Weighted clusters for the spin-1/2 Heisenberg model on a modulated body-centred cubic lattice, J = (0.2, 1, 0.4)

Spins 1/2 sit on an infinite body-centred cubic lattice with a periodic pattern of couplings. Its 3D cell has five sites (A1, A2, B1, B2, C), and A2(−1,0,0) is A2 shifted by (−1,0,0) cells. Each cell's 20 bonds form three symmetry classes:
class 1, J₁ = 0.2: A1–A2, A1–A2(−1,0,0), A1–A2(0,−1,0), A1–A2(−1,−1,0) (making sheets)
class 2, J₂ = 1: A1–B1, A1–B1(−1,0,0), A1–B1(0,1,0), A1–B1(−1,1,0), A2–B2, A2–B2(1,0,0), A2–B2(0,−1,0), A2–B2(1,−1,0) (making sheets)
class 3, J₃ = 0.4: B1–C(0,0,−1), B1–C(1,0,−1), B1–C(0,−1,−1), B1–C(1,−1,−1), B2–C, B2–C(−1,0,0), B2–C(0,1,0), B2–C(−1,1,0) (making sheets)
H = Σ J Sᵢ·Sⱼ counts each bond once, with ħ = 1. Bound the ground-state energy per site, e.

Bounds are rounded outwards (lower ones down, upper ones up), and a tiny safety margin can shift even round values. Unless stated otherwise, gaps and percentages come from the printed numbers.

Let c₁, c₂, c₃ be the means of ⟨S·S⟩ over each class. Then e = 0.16 c₁ + 1.6 c₂ + 0.64 c₃. Adding angular momenta shows 4c₂ ≥ −3/2 on a four-arm star (A1, B1, B1(−1,0,0), B1(0,1,0), B1(−1,1,0)), 4c₁ + 4c₂ ≥ −5/2 on an eight-arm star and 4c₂ + 4c₃ ≥ −5/2 on an eight-arm star. Multiplying by 0.2, 0.04 and 0.16 and summing gives e ≥ −0.8000.

Any state bounds e from above. These repeat a unit along the given cell vectors, perhaps with commuting or disjoint gates on top, so that interval arithmetic can evaluate them on the infinite lattice.
optimized unit | repeated by | e ≤
ten unentangled spins | (1,1,−2) (1,0,0) (0,1,0) | −0.6 + 10⁻⁶
ten spins with 40 commuting gates exp(−iθSᶻSᶻ), one a bond, in local axes | (1,1,−2) (1,0,0) (0,1,0) | −0.7016
two 10-site clusters | (1,1,0) (1,1,−2) (1,−1,0) | −0.6547
two 10-site clusters joined by four 4-site gates | (1,1,0) (1,1,−2) (1,−1,0) | −0.6999

For Anderson's cluster bound, spread one cell's total couplings, 0.8 for c₁, 8 for c₂ and 3.2 for c₃, over the matching terms in a cluster, to make an operator W. Averaged over its symmetry copies, ⟨W⟩ = 5e in the ground state, so e ≥ λ/5 for its lowest eigenvalue λ. The weights can be tuned, and other terms added with weights that cancel over equivalent places, since neither changes that average. These are six of 50 clusters tried with tuned weights, each the best trade-off of bound and simplicity in its size range, except V, picked as a weaker contrast:
I, a class-2 bond with four of its 14 neighbours: A1, B1, A2(0,−1,0), C(0,0,−1), A1(1,0,0), A1(0,−1,0)
II, a square with four of its 22 neighbours: A1, A2, B2(0,−1,0), A2(−1,−1,0), A2(−1,0,0), A2(0,−1,0), C(−1,0,0), C(0,−1,0)
III, B1 with its eight neighbours and one further site: B1, A1, A1(1,0,0), A1(0,−1,0), A1(1,−1,0), A2(0,−1,0), C(0,0,−1), C(1,0,−1), C(0,−1,−1), C(1,−1,−1)
IV, B1 with its eight neighbours and three further sites: B1, A1, A1(1,0,0), A1(0,−1,0), A1(1,−1,0), A2(0,−1,0), C(0,0,−1), C(1,−1,−1), C(1,0,−1), C(0,−1,−1), B1(−1,0,0), B1(0,1,0)
V, A1 with its eight neighbours and four further sites: A1, A2, A2(−1,0,0), A2(0,−1,0), A2(−1,−1,0), B1, B1(−1,0,0), B1(0,1,0), B1(−1,1,0), C(1,0,−1), C(−1,0,−1), C(0,1,−1), C(0,−1,−1)
VI, a square with twelve of its 22 neighbours: A1, A2, B2(0,−1,0), A2(−1,−1,0), A2(−1,0,0), A2(0,−1,0), C(−1,0,0), C(0,−1,0), B2, B2(1,−1,0), B2(−1,−1,0), B2(0,−2,0), C, C(−1,−1,0), B2(1,0,0), B2(−1,−2,0)

The table has certified lower bounds on e, with the number of free weights in brackets. The gap is from a row's best bound to the best trial state's energy, relative to that energy's magnitude, 0.7016.
cluster | sites | bonds by class | equal weights | tuned weights | added pair terms | added four-site terms | gap | seconds
I | 6 | 3+3+1 | −0.9046 | −0.9046 (2) | none free | −0.9046 (3) | 29% | <0.1
II | 8 | 4+4+2 | −0.8043 | −0.8043 (2) | −0.8043 (3) | −0.8043 (10) | 15% | 0.3
III | 10 | 4+4+4 | −0.7821 | none free | none free | none free | 11% | <0.1
IV | 12 | 4+8+8 | −0.8300 | −0.7765 (10) | −0.7725 (25) | not run | 10% | 1
V | 13 | 4+4+8 | −0.8595 | none free | none free | none free | 23% | 0.3
VI | 16 | 4+14+14 | −0.8342 | −0.7674 (9) | −0.7633 (22) | not run | 8.8% | 30
On VI, tuned weights close 50% of the gap from −0.8342 and added pair terms 3.1%. The 12 sites of IV beat the 13 of V by 0.087.

Number the sites of VI from 1 to 16. Each row's terms share its weight evenly.
for | terms | equal weight | mean in a ground state of that W | tuned weight
c₁ | 1–2, 1–4 | 0.4 | −0.272 | 0.5
c₁ | 1–5, 1–6 | 0.4 | −0.309 | 0.3
c₂ | 2–3, 3–4 | 8/7 | −0.293 | 3.3
c₂ | 2–9, 2–10, 4–11, 4–12 | 16/7 | −0.338 | 0.8
c₂ | 2–15, 4–16 | 8/7 | −0.420 | 0.4
c₂ | 3–5, 3–6 | 8/7 | −0.321 | 3.1
c₂ | 5–9, 5–11, 6–10, 6–12 | 16/7 | −0.395 | 0.4
c₃ | 3–7, 3–8 | 16/35 | −0.291 | 1.8
c₃ | 3–13, 3–14 | 16/35 | −0.265 | 1.9
c₃ | 7–9, 7–11, 8–10, 8–12 | 32/35 | −0.365 | −0.2
c₃ | 9–13, 10–13, 11–14, 12–14 | 32/35 | −0.315 | −0.2
c₃ | 13–15, 14–16 | 16/35 | −0.454 | −0.1
Equal weights let c₂ be −0.420 on 2–15 but −0.293 on the equivalent 2–3. Tuning gives these two terms the weights 0.20 and 1.7, and both means become −0.337 in a mixture of the tuned W's lowest states. For total Sᶻ = 0, 1, 2, 3, 4, W's lowest levels are −3.8369, −3.8233, −3.7940, −3.7434, −3.6588, and no other sector goes below the least of them. With these rounded weights, interval Cholesky factorization proves W ≥ −3.8369, so e ≥ −0.7674.

That optimum still tells apart operators that the lattice makes equivalent. Added terms equalize the sets (a), (b) and (c) in turn, each the best of up to four tried, using five of the 13 further free weights.
set | added terms | mean just before its turn | weight
(a) | S·S on 2–11, 2–12, 4–9, 4–10 | −0.251 | 0.647
(a) | S·S on 5–10, 5–12, 6–9, 6–11 | −0.279 | −0.228
(a) | S·S on 5–15, 5–16, 6–15, 6–16 | −0.276 | −0.419
(b) | S·S on 2–4 | 0.235 | −0.438
(b) | S·S on 5–6 | 0.244 | 0.438
(c) | S·S on 3–15, 3–16 | 0.237 | −0.383
(c) | S·S on 9–10, 11–12 | 0.245 | 0.38
(c) | S·S on 9–11, 10–12 | 0.245 | 0.003
The twelve earlier weights are now 0.778, 0.022, 3.346, 1.54, 0.756, 2.573, −0.215, 1.774, 1.774, −0.1, −0.149, −0.099. With this rounding, W ≥ −3.8190, so e ≥ −0.7638, a gain of 0.0036. With unrounded weights, the three steps bring 61.3%, 23.2% and 15.5% of the gain. The table's −0.7633 comes from a separate certificate, with all 22 free weights tuned to seven decimals.

The best lower bound is the table's entry for VI with added pair terms, whose certificate isn't printed. So −0.7633 ≤ e ≤ −0.7016, which is 0.1016 to 0.1633 below the unentangled state's −0.6. Quantum Monte Carlo on 1280 sites at temperature 1/40 gives an uncertified −0.7155 ± 0.0001, 77% of the way from the lower bound to the upper.
uncertified mean | optimum of cluster VI | best trial state | difference × coefficient in e
c₁ | −0.3267 | −0.2263 | 0.0161
c₂ | −0.3307 | −0.3109 | 0.0317
c₃ | −0.2841 | −0.2626 | 0.0138
The last column adds up to 0.0616, which differs from cluster VI's gap of 0.0617 owing to rounding.

Retuning cluster IV, without added terms, at other values of J₃ gives these bounds, beside its uncertified means:
J₃ | e ≥ | c₁ | c₂ | c₃
−0.2 | −0.7011 | −0.34 | −0.37 | 0.19
0 | −0.6601 | −0.38 | −0.38 | 0.00
0.2 | −0.7030 | −0.35 | −0.36 | −0.20
0.6 | −0.8619 | −0.35 | −0.34 | −0.28
0.8 | −0.9549 | −0.35 | −0.32 | −0.30
1.2 | −1.1551 | −0.35 | −0.30 | −0.32
Used as a trial state at another J₃, the original ground state has energy e + (1.6 c₃)(J₃ − 0.4), which can't be below that row's bound. Since e ≤ −0.7016, J₃ = 1.2 gives c₃ ≥ (−1.1551 + 0.7016)/1.28 ≥ −0.355 and J₃ = 0 gives c₃ ≤ (−0.6601 + 0.7016)/(−0.64) ≤ −0.064.